Four protons in the 0g9/2 shell with J = 0 and J = 2 pairing: bounds on the lowest I = 4 level

Four protons occupy one j = 9/2 orbit, a finite basis of 10 states, as in the simplest model of ⁹⁴Ru on a ⁹⁰Zr core. In MeV,
H = −n₀ − n₂,
where n_J counts the pairs of angular momentum J = 0, 2, …, 8. Bound E, the lowest of the three levels with total spin I = 4.

After allowing for any numerical error, bounds are rounded outwards (lower ones down, upper ones up). Gaps and percentages come from the printed numbers.

⟨H⟩ depends only on the mean n_J ≥ 0, so minimizing it under any conditions that every state obeys bounds E from below. There are 4·3/2 = 6 pairs, so E ≥ 6·(−1) = −6. Written as a sum over pairs, I² fixes X = 6 n₂ + 20 n₄ + 42 n₆ + 72 n₈ at I(I + 1) + 4·2·j(j + 1) = 20 + 198 = 218. These sum rules give −3.243, at n₂ = 107/33 and n₈ = 91/33.

The square of the rank-k multipole operator (k = 2, …, 9) can't be negative. Recoupled into pairs, it is G_k = 4 + 2 Σ R_k(J) n_J ≥ 0, with R_k(J) = −10{9/2 9/2 J; 9/2 9/2 k} (a 6j symbol). With v particles unpaired (the seniority), the quasi-spin Casimir gives n₀ = (4 − v)(8 − v)/20. The levels divide into 1 with v = 2 and 2 with v = 4, so n₀ ≤ 3/5.

Of these 9 inequalities the minimum violates one. Each step imposes the violated one that raises the bound most. Bounds come from the unrounded minima.
1. G₃ = 4 − (858 n₀ + 299 n₂ − 347 n₄ − 160 n₆ + 420 n₈)/429 is −95/99 there. Imposing G₃ ≥ 0 gives E ≥ −2.887, at n₂ ≈ 2.886, n₆ ≈ 0.7841 and n₈ ≈ 2.330.
Now all 9 hold. The linear program's multipliers give a certificate, in which no term after the first is negative in this sector. Using Σ n_J = 6,
H = −2000/693 + (45/77) n₀ + (13/63) n₄ + (13/35) G₃ + (58/3465) (X − 218) ≥ −2000/693.
Leaving out one group at a time, the linear program falls to −3.243 without the odd-rank G_k, and can spare seniority or the even-rank G_k.

Trial states in this sector bound E from above. The one of seniority 2, with n_J ≈ 0.60, 0.68, 1.04, 2.40, 1.28, gives E ≤ −1.276. The best I = 4 vector in 13 determinants (7 ms), with n_J ≈ 0, 2.06, 1.00, 0.87, 2.07, gives E ≤ −2.060. (A state of greatest G₂ does as well, to three decimals.) The best vector's excess of 0.827 MeV over −2.887 comes from the certificate's terms (multiplier times value in the unrounded state), led by (13/35)·1.67 for G₃ (75%) and (13/63)·1.00 for n₄ (25%).

For O of the form a†a†a† (T1) or a†a†a (T2), the three-body terms of O†O + OO† ≥ 0 cancel, which leaves 22 matrix conditions on the n_J, of size ≤ 5. Step 1 violates eight, above all T2 at rank 15/2. That one implies 120 n₀ − 111 n₂ + 228 n₄ − 15 n₆ + 36 n₈ ≥ 0, where step 1 has −248, and this cut alone gives −2.652. With all 22, a minimum (uncertified) has n_J ≈ 0.00, 2.26, 0.85, 0.69, 2.20.
conditions | E ≥ | gap | time
sum rules | −3.243 | 94% | <1 ms
linear program | −2.887 | 66% | <1 ms
+ T1 | −2.467 | 32% | 20 ms
+ T2 | −2.257 | 16% | 40 ms
Gaps to the upper bound are shares of the 1.260 MeV of binding below −0.800, the mean energy of all states. So −2.257 ≤ E ≤ −2.060 MeV, with the lower bound from the T2 row, whose own certificate isn't printed.

Nearby spins have these numbers of levels, two lower bounds and upper bound.
I | levels | linear program | + T1, T2 | E ≤
0 | 2 | −3.212 | −2.230 | −2.150
2 | 2 | −3.118 | −2.350 | −2.060
3 | 1 | −3.020 | −2.343 | −0.363
4 | 3 | −2.887 | −2.257 | −2.060
5 | 1 | −2.719 | −2.149 | −0.999
6 | 3 | −2.518 | −1.964 | −1.727
7 | 1 | −2.284 | −1.734 | −1.196
8 | 2 | −2.016 | −1.472 | −1.168
The ground state lies at or below −2.150. Run on all 11 possible spins, listed or not, the linear program leaves I ≤ 7 for it, the least bound among the rest being −2.016 at I = 8. Adding T1 and T2 leaves I ≤ 4, the least bound among the rest being −2.149 at I = 5.